A wire network of five cells at flux 1/3 per square

· · · · 1 2 ·
· · · 3 4 2 ·
· · · 3 4 4 5
3 3 3 3 4 · ·

Equal digits mark the unit squares of one cell, and thin wires follow the cells' outlines. With f = 1/3 flux quanta per square, bound the lowest eigenvalue λ of (−i d/ds − a)², where a is the vector potential along a wire and junctions are Kirchhoff. In a superconductor, λ sets the Little–Parks shift of Tc.

Bounds are rounded outwards (lower ones down, upper ones up). Percentages come from the printed bounds.

From the picture's lower left corner, the junctions are at A(5, 4), B(4, 3), C(5, 3), D(6, 2), E(6, 1), F(4, 0). A ring of length P whose flux is δ from an integer costs at least (2πδ/P)². Share out each wire's kinetic energy among rings:

cells enclosed | wires | P | flux | level | share | share×level ≥
1 | AB AC BC | 4 | 1/3 | π²/36 | 1/10 | 0.02741
2 | AC AD CD | 6 | 2/3 | π²/81 | 1/10 | 0.01218
4 | BC BF CD DE EF | 10 | 4/3 | π²/225 | 1/10 | 0.00438
5 | DE DE′ | 4 | 1/3 | π²/36 | 1/10 | 0.02741
3, 4 | BC BF′ CD DE EF | 18 | 10/3 | π²/729 | 7/10 | 0.00947
4, 5 | BC BF CD DE′ EF | 12 | 5/3 | π²/324 | 1/10 | 0.00304
1, 2, 4, 5 | AB AD BF DE′ EF | 14 | 8/3 | π²/441 | 1/10 | 0.00223

No wire's shares may exceed 1 in all, and each wire collects share×level from every ring through it. The phase θ is for later.

wire | cells beside it | ℓ | θ = 2πf∫x dy | share used | cost per probability
AB | 1 | 2 | −8π/3 | 1/5 | 0.02741 + 0.00223 = 0.02964
AC | 1, 2 | 1 | −10π/3 | 1/5 | 0.02741 + 0.01218 = 0.03959
AD | 2 | 3 | −8π | 1/5 | 0.01218 + 0.00223 = 0.01441
BC | 1, 4 | 1 | 0 | 1 | 0.02741 + 0.00438 + 0.00947 + 0.00304 = 0.04430
BF | 3, 4 | 3 | −8π | 3/10 | 0.00438 + 0.00304 + 0.00223 = 0.00965
BF′ | 3 | 11 | −4π | 7/10 | 0.00947
CD | 2, 4 | 2 | −10π/3 | 1 | 0.01218 + 0.00438 + 0.00947 + 0.00304 = 0.02907
DE | 4, 5 | 1 | −4π | 9/10 | 0.00438 + 0.02741 + 0.00947 = 0.04126
DE′ | 5 | 3 | −14π/3 | 3/10 | 0.02741 + 0.00304 + 0.00223 = 0.03268
EF | 4 | 3 | −10π/3 | 1 | 0.00438 + 0.00947 + 0.00304 + 0.00223 = 0.01912

The cheapest wire bounds the whole, so λ ≥ 0.00947, set by BF′. From above, London's trial state has constant modulus. If its phase winds (0, 1, 2, 1, 0) times around the cells, its loop currents 2πj obey Kirchhoff's equations, with lengths as resistances and winding − flux as the source:

4j₁ − j₂ − j₄ = −1/3
−j₁ + 6j₂ − 2j₄ = 1 − 2/3
14j₃ − 3j₄ = 2 − 2
−j₁ − 2j₂ − 3j₃ + 10j₄ − j₅ = 1 − 4/3
−j₄ + 4j₅ = −1/3

Thus j ≈ (−0.09000, 0.02375, −0.01080, −0.05042, −0.09594), and Σj×(right side) ≈ 0.08670. Times 4π², over the total length 30, this gives λ ≤ 0.1141. The windings (0, 1, 2, 2, 0) give the next-lowest value, 0.1464.

Solving on each wire gives an exact count. The levels below k² number Σ⌊kℓ/π⌋ plus the negative pivots of the Hermitian matrix with diagonal Σ cot kℓ and off-diagonals −Σexp(iθ)/sin kℓ.

Here every kℓ is below π, so only the pivots count.

k | pivots, A to F | count
0.199 | 8.81, 7.34, 6.63, 8.89, 5.68, 0.0035 | 0
0.1991 | 8.80, 7.34, 6.62, 8.88, 5.67, −0.0019 | 1

The count gives 0.039601 ≤ λ ≤ 0.039641. The rings reach 24% of that upper bound, and London's exceeds it by 188%.

The three methods at this and other fields:

flux f | rings' bound, best shares | λ | London's bound | windings
1/20 | 0.0164 | 0.0304 to 0.0305 | 0.0314 | (0, 0, 0, 0, 0)
1/10 | 0.0260 | 0.0461 to 0.0462 | 0.0670 | (0, 0, 1, 0, 0)
1/5 | 0.0135 | 0.0375 to 0.0376 | 0.0788 | (0, 0, 1, 1, 0)
3/10 | 0.0143 | 0.0408 to 0.0409 | 0.0925 | (0, 1, 2, 1, 0)
1/3 | 0.0101 | 0.039601 to 0.039641 | 0.115 | (0, 1, 2, 1, 0)
2/5 | 0.0261 | 0.0539 to 0.0540 | 0.127 | (0, 1, 2, 2, 0)
1/2 | 0.0181 | 0.0405 to 0.0406 | 0.169 | (0, 1, 3, 2, 1)